A sum of squares for a compass model on an infinite decorated chain of three sites per cell

Each site has a spin ½ with Pauli matrices X, Y, Z, and a string is a product of these. H is the sum of h over all shifts of the site numbers by multiples of 3. Enclose the ground-state energy per cell, e₀, for
  (a) h = 2Z₁Z₃ + Y₂Y₃ + X₂X₄ + 2X₂X₅ + 3Z₂Z₆ + 3X₃X₆
  (b) h = X₁X₃ + Y₂Y₃ + X₂X₄ + X₂X₅ + Z₂Z₆ + X₃X₆

Bounds are rounded outwards (lower ones down, upper ones up). Unless stated otherwise, percentages come from the rounded numbers as printed.

(a) Giving each term its own lowest eigenvalue, e₀ ≥ −12. The aim is to write the energy as a constant plus squares A†A, whose means cannot be negative. H is unchanged by shifts. Average the ground state over them, and write ≃ between operators that then have equal means. In A†A, two strings with real coefficients leave a cross term only if they commute, and a relative factor i reverses that. Take
  A₁ = 8 + 3Z₁Z₃ + 9X₃X₆ + iY₂Z₃X₆ − 3iZ₂X₃Y₆ − 2iX₃Z₄Y₆
    A₁†A₁ = 168 + 48Z₁Z₃ + 144X₃X₆ + 18Z₁Z₂Y₃Y₆ + 12Z₁Y₃Z₄Y₆ + 18Y₂Y₃ + 54Z₂Z₆ + 36Z₄Z₆ + 4Y₂Y₃Z₄Z₆ + 12Z₂Z₄ ≃ 168 + 84Z₁Z₃ + 144X₃X₆ + 18Z₁Z₂Y₃Y₆ + 12Z₁Y₃Z₄Y₆ + 18Y₂Y₃ + 54Z₂Z₆ + 4Y₂Y₃Z₄Z₆ + 12Z₂Z₄
  A₂ = 4 + Y₂Y₃ + 8Z₂Z₆ − Z₄Z₆ + iZ₁Y₃X₆ − iX₂Y₃Z₆ + iY₂X₄Z₆ + 5iY₂X₅Z₆
    A₂†A₂ = 110 + 24Y₂Y₃ + 62Z₂Z₆ − 8Z₄Z₆ − 2Y₂Y₃Z₄Z₆ − 16Z₂Z₄ − 16Z₁Z₂Y₃Y₆ + 16X₂X₄ + 80X₂X₅ + 2Z₁Y₃Z₄Y₆ + 2Y₂Y₄ + 10X₄X₅ ≃ 110 + 24Y₂Y₃ + 62Z₂Z₆ − 8Z₁Z₃ − 2Y₂Y₃Z₄Z₆ − 16Z₂Z₄ − 16Z₁Z₂Y₃Y₆ + 16X₂X₄ + 80X₂X₅ + 2Z₁Y₃Z₄Y₆ + 2Y₂Y₄ + 10X₁X₂
  A₃ = 3 + X₂X₄ − X₂X₅ + 6Z₄Z₆ + 2iZ₁Y₃X₆ + 3iX₂Y₄Z₆ + 2Z₂Z₄ − 2X₄X₅
    A₃†A₃ = 68 + 46X₂X₄ − 10X₂X₅ + 30Z₄Z₆ + 12Z₂Z₄ − 14X₄X₅ − 4Y₂Y₄ − 24Z₁Y₃Z₄Y₆ + 24Z₂Z₆ ≃ 68 + 46X₂X₄ − 10X₂X₅ + 30Z₁Z₃ + 12Z₂Z₄ − 14X₁X₂ − 4Y₂Y₄ − 24Z₁Y₃Z₄Y₆ + 24Z₂Z₆
Let W = 5A₁†A₁ + 6A₂†A₂ + 3A₃†A₃, and compare it with the energy term by term:
operator | coefficient in W | in 240h
Z₁Z₃ | 5·84 + 6·(−8) + 3·30 = 462 | 480
Y₂Y₃ | 5·18 + 6·24 = 234 | 240
X₂X₄ | 6·16 + 3·46 = 234 | 240
X₂X₅ | 6·80 + 3·(−10) = 450 | 480
Z₂Z₆ | 5·54 + 6·62 + 3·24 = 714 | 720
X₃X₆ | 5·144 = 720 | 720
Z₁Z₂Y₃Y₆ | 5·18 + 6·(−16) = −6 | 0
Z₁Y₃Z₄Y₆ | 5·12 + 6·2 + 3·(−24) = 0 | 0
Y₂Y₃Z₄Z₆ | 5·4 + 6·(−2) = 8 | 0
Z₂Z₄ | 5·12 + 6·(−16) + 3·12 = 0 | 0
Y₂Y₄ | 6·2 + 3·(−4) = 0 | 0
X₁X₂ | 6·10 + 3·(−14) = 18 | 0
1 | 5·168 + 6·110 + 3·68 = 1704 | 0
So 240h ≃ W − 1704 + 18Z₁Z₃ + 6Y₂Y₃ + 6X₂X₄ + 30X₂X₅ + 6Z₂Z₆ + 6Z₁Z₂Y₃Y₆ − 8Y₂Y₃Z₄Z₆ − 18X₁X₂. As ⟨W⟩ ≥ 0 and no string's mean exceeds 1 in size, e₀ ≥ (−1704 − 18 − 6 − 6 − 30 − 6 − 6 − 8 − 18)/240 = −901/120 ≥ −7.5084.

For an upper bound, take these blocks side by side (unnormalized, with Z = 1 on ↑), repeated every six sites:
  3|↑↑↑⟩ − 5|↑↑↓⟩ − 3|↑↓↑⟩ + 3|↑↓↓⟩ + 3|↓↑↑⟩ − 3|↓↑↓⟩ − 5|↓↓↑⟩ + 3|↓↓↓⟩ on sites 2, 4 and 6, with ⟨X₂⟩ = 12/13, ⟨Y₂⟩ = ⟨Y₆⟩ = 0, ⟨X₆⟩ = ⟨X₂X₄⟩ = −12/13, ⟨Z₂Z₆⟩ = ⟨Z₄Z₆⟩ = −4/13
  3|↑↑↑⟩ + 5|↑↑↓⟩ + 3|↑↓↑⟩ + 3|↑↓↓⟩ − 3|↓↑↑⟩ − 3|↓↑↓⟩ − 5|↓↓↑⟩ − 3|↓↓↓⟩ on sites 5, 7 and 9, with ⟨X₅⟩ = ⟨X₅X₇⟩ = −12/13, ⟨Y₅⟩ = ⟨Y₉⟩ = 0, ⟨X₉⟩ = 12/13, ⟨Z₅Z₉⟩ = ⟨Z₇Z₉⟩ = −4/13
A term's mean is the product of its parts' means in the blocks. The terms of h and of its shift by 3 give e₀ ≤ [2·(−4/13) − 12/13 + 2·(12/13)·(−12/13) + 3·(−4/13) + 3·(12/13)·(−12/13) + 2·(−4/13) − 12/13 + 2·(−12/13)·(12/13) + 3·(−4/13) + 3·(−12/13)·(12/13)]/2 = −1136/169 ≤ −6.7218.

Hence −7.5084 ≤ e₀ ≤ −6.7218, a gap of 12% of the trial energy's depth below the spectrum's mean (at 0). A ring of 12 sites gives −6.840 (uncertified). Of the unrounded lower bound's slack in that ring, in shares rounded to add up, the squares in turn hold 21%, 41%, 11%, and the leftover terms 27%.

(b) Term by term, e₀ ≥ −6. Average as before. Take
  A₁ = 10 + 3Y₂Y₃ + 9X₂X₄ + 3Z₂Z₆
    A₁² = 199 + 60Y₂Y₃ + 180X₂X₄ + 60Z₂Z₆
  A₂ = 10 + 3X₂X₅ + 2Z₂Z₆ + 3X₃X₆ + 3X₄X₆ + 2Y₅Y₆
    A₂² = 135 + 60X₂X₅ + 40Z₂Z₆ + 60X₃X₆ + 60X₄X₆ + 40Y₅Y₆ + 18X₂X₃X₅X₆ + 18X₂X₄X₅X₆ + 18X₃X₄ ≃ 135 + 60X₂X₅ + 40Z₂Z₆ + 60X₃X₆ + 60X₁X₃ + 40Y₂Y₃ + 18X₂X₃X₅X₆ + 18X₂X₄X₅X₆ + 18X₃X₄
Let W = A₁² + 3A₂²:
operator | in W | in 180h
X₁X₃ | 3·60 = 180 | 180
Y₂Y₃ | 60 + 3·40 = 180 | 180
X₂X₄ | 180 | 180
X₂X₅ | 3·60 = 180 | 180
Z₂Z₆ | 60 + 3·40 = 180 | 180
X₃X₆ | 3·60 = 180 | 180
X₂X₃X₅X₆ | 3·18 = 54 | 0
X₂X₄X₅X₆ | 3·18 = 54 | 0
X₃X₄ | 3·18 = 54 | 0
1 | 199 + 3·135 = 604 | 0
So 180h ≃ W − 604 − 54X₂X₃X₅X₆ − 54X₂X₄X₅X₆ − 54X₃X₄. Thus e₀ ≥ (−604 − 54 − 54 − 54)/180 = −383/90 ≥ −4.2556.

For an upper bound, start from the uniform mixture with X₁X₃ = X₂X₄ = X₂X₅ = −1, repeated every three sites. With c = cos θ and s = sin θ, U = exp(iθG/2) has U†PU = cP + i·sPG if P anticommutes with G. Apply U, with all its repeats, in turn for
  G = Y₂X₄Z₆, c₁ = 40/41, s₁ = 9/41
  G = Z₂Y₃X₄, c₂ = 40/41, s₂ = −9/41
Only products of the fixed strings have nonzero means in the starting state, so ⟨X₁X₃⟩ = ⟨X₂X₄⟩ = −c₁c₂ = −1600/1681, ⟨Y₂Y₃⟩ = c₁s₂ = −360/1681, ⟨X₂X₅⟩ = ⟨X₃X₆⟩ = −c₁²c₂² = −2560000/2825761, ⟨Z₂Z₆⟩ = −s₁c₂ = −360/1681. This gives ⟨h⟩ = −1600/1681 − 360/1681 − 1600/1681 − 2560000/2825761 − 360/1681 − 2560000/2825761 ≤ −4.1438.

Hence −4.2556 ≤ e₀ ≤ −4.1438, a gap of 2.7% of the trial energy's depth below the spectrum's mean (at 0). A ring of 12 sites gives −4.165. The squares hold 27%, 46%, and the leftover terms 27%.